Bosons at fillings 2/3, 3/2 and 10 of the lowest Landau level, with V₀ = 1, V₂ = 0.5, V₄ = 0.1 and V₆ = 0.2

Spinless bosons on the infinite plane are confined to the lowest Landau level, with ν particles per flux quantum. A pair with relative angular momentum m costs Vₘ, with V₀ = 1, V₂ = 0.5, V₄ = 0.1 and V₆ = 0.2, and all others zero. We bound e, the least energy per particle, in this projected model.

Bounds are rounded outwards: lower ones down, and upper ones (the trial states' energies) up. Gaps and percentages come from the printed numbers.

The guiding centres Rⱼ have a structure factor s = ⟨|Σⱼ exp(ik·Rⱼ)|²⟩/N ≥ 0, averaged over angles and without the mean density's peak. Write x = k² and [f] = ∫s f exp(−x/2) dx. A particle has on average aₘ = 2ν − 2(−1)ᵐ + [Lₘ] ≥ 0 partners of relative angular momentum m, with Laguerre's Lₘ(x). The statistics make aₘ = 0 for odd m. With U = L₀ + 0.5L₂ + 0.1L₄ + 0.2L₆ = 9/5 − (13/5)x + (41/20)x² − (11/15)x³ + (31/240)x⁴ − (1/100)x⁵ + (1/3600)x⁶, e = ½ΣVₘaₘ = 1.8ν − 1.8 + [U]/2. Since s ≥ 0, any W ≤ U has [W] ≤ [U]. A certificate is a W whose moment the constraints bound from below. Interval arithmetic proves each inequality for all x > 0.

ν = 2/3.
W = −0.58L₁ + 0.14L₂ − 0.19L₃ − 0.04L₅ + 0.19L₆ = −0.48 − 0.07x + 2.02x²/2 − 3.21x³/6 + 2.65x⁴/24 − 1.1x⁵/120 + 0.19x⁶/720 ≤ U

x | 0.5 | 1 | 2 | 2.7 | 4 | 8.4 | 15.6
U | 0.9286 | 0.6361 | 0.6978 | 0.8275 | 1.231 | 12.41 | 90.46
W | −0.3228 | 0.0265 | 0.6302 | 0.8184 | 1.121 | 12.18 | 86.79

So [W] = 2.28 + 0.96ν + 0.14a₂ + 0.19a₆, and e ≥ −0.6 + 1.46 = 0.86.

ν = 3/2.
W = −0.54L₁ − 0.17L₃ − 0.07L₅ + 0.13L₆ = −0.65 + 0.62x + 0.74x²/2 − 1.73x³/6 + 1.6x⁴/24 − 0.71x⁵/120 + 0.13x⁶/720 ≤ U

x | 0.5 | 1 | 2.5 | 4 | 7 | 10 | 15.1
U | 0.929 | 0.636 | 0.791 | 1.231 | 7.256 | 16.91 | 62.80
W | −0.280 | 0.113 | 0.778 | 1.044 | 4.789 | 9.772 | 61.81

So [W] = 1.82 + 1.3ν + 0.13a₆, and e ≥ 0.9 + 1.885 = 2.785.

ν = 10.
W = −0.5L₁ − 0.1L₃ − 0.1L₅ + 0.1L₆ = −0.6 + 0.7x + 0.2x²/2 − 0.9x³/6 + x⁴/24 − 0.5x⁵/120 + 0.1x⁶/720 ≤ U

x | 0.5 | 1 | 2 | 2.8 | 4 | 7 | 10 | 14.7
U | 0.9286 | 0.6361 | 0.6978 | 0.8460 | 1.231 | 7.256 | 16.91 | 47.25
W | −0.2413 | 0.0876 | 0.5422 | 0.7621 | 1.169 | 4.103 | 5.289 | 41.81

So [W] = 1.6 + 1.2ν + 0.1a₆, and e ≥ 16.2 + 6.8 = 23.

From above, a condensate with one vortex in each cell of area 2π has e = νΣU(G²) exp(−G²/2), over all reciprocal vectors. The triangular lattice's first shells, of six each, have G² = 4π/√3 times 1, 3 and 4, where U = 8.163, 3029 and 35440. The table sums all shells, unrounded, and its rectangular lattice is the best of 93 shapes tried. Laughlin's 1/p state has aₘ = 0 for m < p, so its energy is at most the largest that the constraints then allow.

State | ν = 2/3 | ν = 3/2 | ν = 10
triangular vortex lattice | 2.37 | 5.33 | 35.50
square vortex lattice | 2.03 | 4.55 | 30.31
rectangular vortex lattice, sides 1 : √3.25 | 1.76 | 3.95 | 26.27
domains of Laughlin's 1/2 and a vortex lattice | 1.93 (lattice at ν = 3/4) | 4.41 (lattice at ν = 7/4) | –

Optimized lower bounds follow, first from the pair constraints up to a given m, and last with one group of them left out.

Constraints | ν = 2/3 | ν = 3/2 | ν = 10 | Time
m ≤ 6 | 0.89 | 2.81 | 23.80 | 0.02 s
m ≤ 7 | 0.89 | 2.81 | 23.80 | 0.03 s
m ≤ 11 | 0.93 | 3.05 | 24.74 | 0.05 s
m ≤ 15 | 0.94 | 3.06 | 24.77 | 0.05 s
m ≤ 19 | 0.94 | 3.06 | 24.78 | 0.05 s
m ≤ 19 without the statistics' zeros | 0 | 0.89 | 16.19 | –
m ≤ 19 without aₘ ≥ 0 | 0.55 | 2.63 | 23.85 | –

With gaps relative to the best trial energy:
At ν = 2/3, 0.94 ≤ e ≤ 1.76 (47%).
At ν = 3/2, 3.06 ≤ e ≤ 3.95 (23%).
At ν = 10, 24.78 ≤ e ≤ 26.27 (5.7%).

The first amplitudes at the relaxations' optima are uncertified, and 0 means under 0.0005.

m | 0 | 2 | 4 | 6
ν = 2/3: aₘ with pair constraints | 0.90 | 0.36 | 8.13 | 0
in the best trial state | 1.82 | 2.22 | 4.84 | 0.47
ν = 3/2: aₘ with pair constraints | 3.12 | 3.07 | 14.84 | 0
in the best trial state | 4.08 | 4.99 | 10.90 | 1.06
ν = 10: aₘ with pair constraints | 26.37 | 30.49 | 79.49 | 0
in the best trial state | 27.23 | 33.27 | 72.67 | 7.04